Free energy of a mixed-spin Heisenberg cluster on a ring of 5

Quantum spins a, c, e of size 3/2 and b, d of size 2 have H = ΣJ S·S′ = a·b + b·c + c·d + d·e − a·e. With ħ and Boltzmann's constant 1, bound F = −T ln Z at T = 3.

Bounds are rounded outwards (lower ones down, upper ones up), and the gaps between them come from the printed numbers.

There are 4³ × 5² = 1600 states. With X = S(S + 1) = 15/4 and 6, the means mₙ of Hⁿ over them are m₁ = 0, m₂ = ΣJ²XX′/3 = (4×(15/4)×6 + (15/4)²)/3 = 555/16 and, with no triangles, m₃ = −ΣJ³XX′/6 = −(4×(15/4)×6 − (15/4)²)/6 = −405/32. Exact integer traces give the next ones as 808101/256, −1667025/256, 1737414063/4096.

Adding angular momenta, b·(a + c) ≥ −8, −a·e ≥ −9/4 and d·(c + e) ≥ −8, so H ≥ −73/4. Likewise b·(a + c) ≤ 6, −a·e ≤ 15/4 and d·(c + e) ≤ 6, so H ≤ 63/4.

Z/1600 is the mean over the spectrum of φ(x) = exp(−(1/3)x), whose derivatives alternate in sign. A Gauss, Radau or Lobatto rule replaces the spectrum by a few weighted nodes with the same first K moments. It fixes none, one or both of those two ends as nodes, and the others are the roots of an orthogonal polynomial. By Hermite's remainder it overestimates Z if it has a node at −73/4, and otherwise underestimates it.
K = 2: Radau gives (555/5884) φ(−73/4) + 0.9057 φ(555/292) ≈ 41.36 + 0.48, so F ≥ −33.335.
   Radau gives 0.87732 φ(−185/84) + (185/1508) φ(63/4) ≈ 1.828 + 0.001, so F ≤ −23.944.
K = 3: Lobatto gives 0.049256 φ(−73/4) + 0.8773 φ(−0.2930) + 0.07340 φ(63/4) ≈ 21.598 + 0.967 + 0.0004, so F ≥ −31.483.
   Gauss, from the roots of 592x² + 216x − 20535, gives 0.4845 φ(−6.075) + 0.5155 φ(5.710) ≈ 3.671 + 0.077, so F ≤ −26.096.
K = 4: Radau, from the roots of x² − 3.150x − 28.01, gives 0.018427 φ(−73/4) + 0.6003 φ(−3.947) + 0.38125 φ(7.097) ≈ 8.080 + 2.237 + 0.036, so F ≥ −29.146.
   Radau, from the roots of 432400x² + 1903896x − 11153235, gives 0.335343 φ(−7.73694) + 0.6342 φ(3.334) + 0.03050 φ(63/4) ≈ 4.4211 + 0.2087 + 0.0002, so F ≤ −26.730.
K = 5: Lobatto, from the roots of x² + 0.44136x − 26.955, gives 0.011757 φ(−73/4) + 0.4717 φ(−5.417) + 0.4980 φ(4.976) + 0.01854 φ(63/4) ≈ 5.155 + 2.870 + 0.095 + 0.0001, so F ≥ −28.417.
   Gauss, from the roots of x³ + 2.5252x² − 90.081x − 74.935, gives 0.148709 φ(−10.4554) + 0.6159 φ(−0.8192) + 0.2354 φ(8.749) ≈ 4.852 + 0.809 + 0.013, so F ≤ −27.340.
K = 6: Radau, from the roots of x³ − 2.54805x² − 74.1008x + 67.1502, gives 0.0061536 φ(−73/4) + 0.25990 φ(−7.9032) + 0.5594 φ(0.8885) + 0.17456 φ(9.563) ≈ 2.698 + 3.622 + 0.416 + 0.007, so F ≥ −27.859.
   Radau, from the roots of x³ + 7.124x² − 69.83x − 193.6, gives 0.096017 φ(−11.683) + 0.5614 φ(−2.386) + 0.3332 φ(6.945) + 0.009336 φ(63/4) ≈ 4.717 + 1.244 + 0.033 + 5×10⁻⁵, so F ≤ −27.505.

Twenty traces took 0.6 s. Gaps are relative to −T ln 1600 − F, which is 5.53 at the last row's midpoint, and some odd K are skipped.
K | F ≥ | F ≤ | gap
6 | −27.859 | −27.505 | 6.4%
7 | −27.742 | −27.620 | 2.2%
8 | −27.676 | −27.643 | 0.60%
9 | −27.6649 | −27.6563 | 0.16%
10 | −27.6601 | −27.6581 | 0.036%
12 | −27.659171 | −27.659095 | 0.0014%
14 | −27.6591366 | −27.6591344 | 4.0×10⁻⁵%
For the lower bound at K = 6, the bond-by-bond floor −81/4 gives −27.977, and the floor −17.44 from a certified diagonalization gives −27.817.

The susceptibility has χT = tr M²e^(−H/T)/Z, with M = ΣSᶻ. The same rules bound that trace, on the spectrum weighted by M², and it is divided by the opposite bound on Z. The mean of M² over all states is ΣX/3 = 31/4, that of M²H is (2/9)ΣJXX′ = 135/8, and higher powers of H give 17745/64, 88431/64, 24108755/1024, 287277821/2048. With K = 12:
T | F ≥ | F ≤ | χT ≥ | χT ≤
12 | −89.984 | −89.983 | 6.395 | 6.396
6 | −47.144 | −47.143 | 5.201 | 5.202
3 | −27.660 | −27.659 | 3.389 | 3.390
3/2 | −20.46 | −20.43 | 1.63 | 1.71
3/4 | −18.61 | −18.18 | 0.38 | 1.92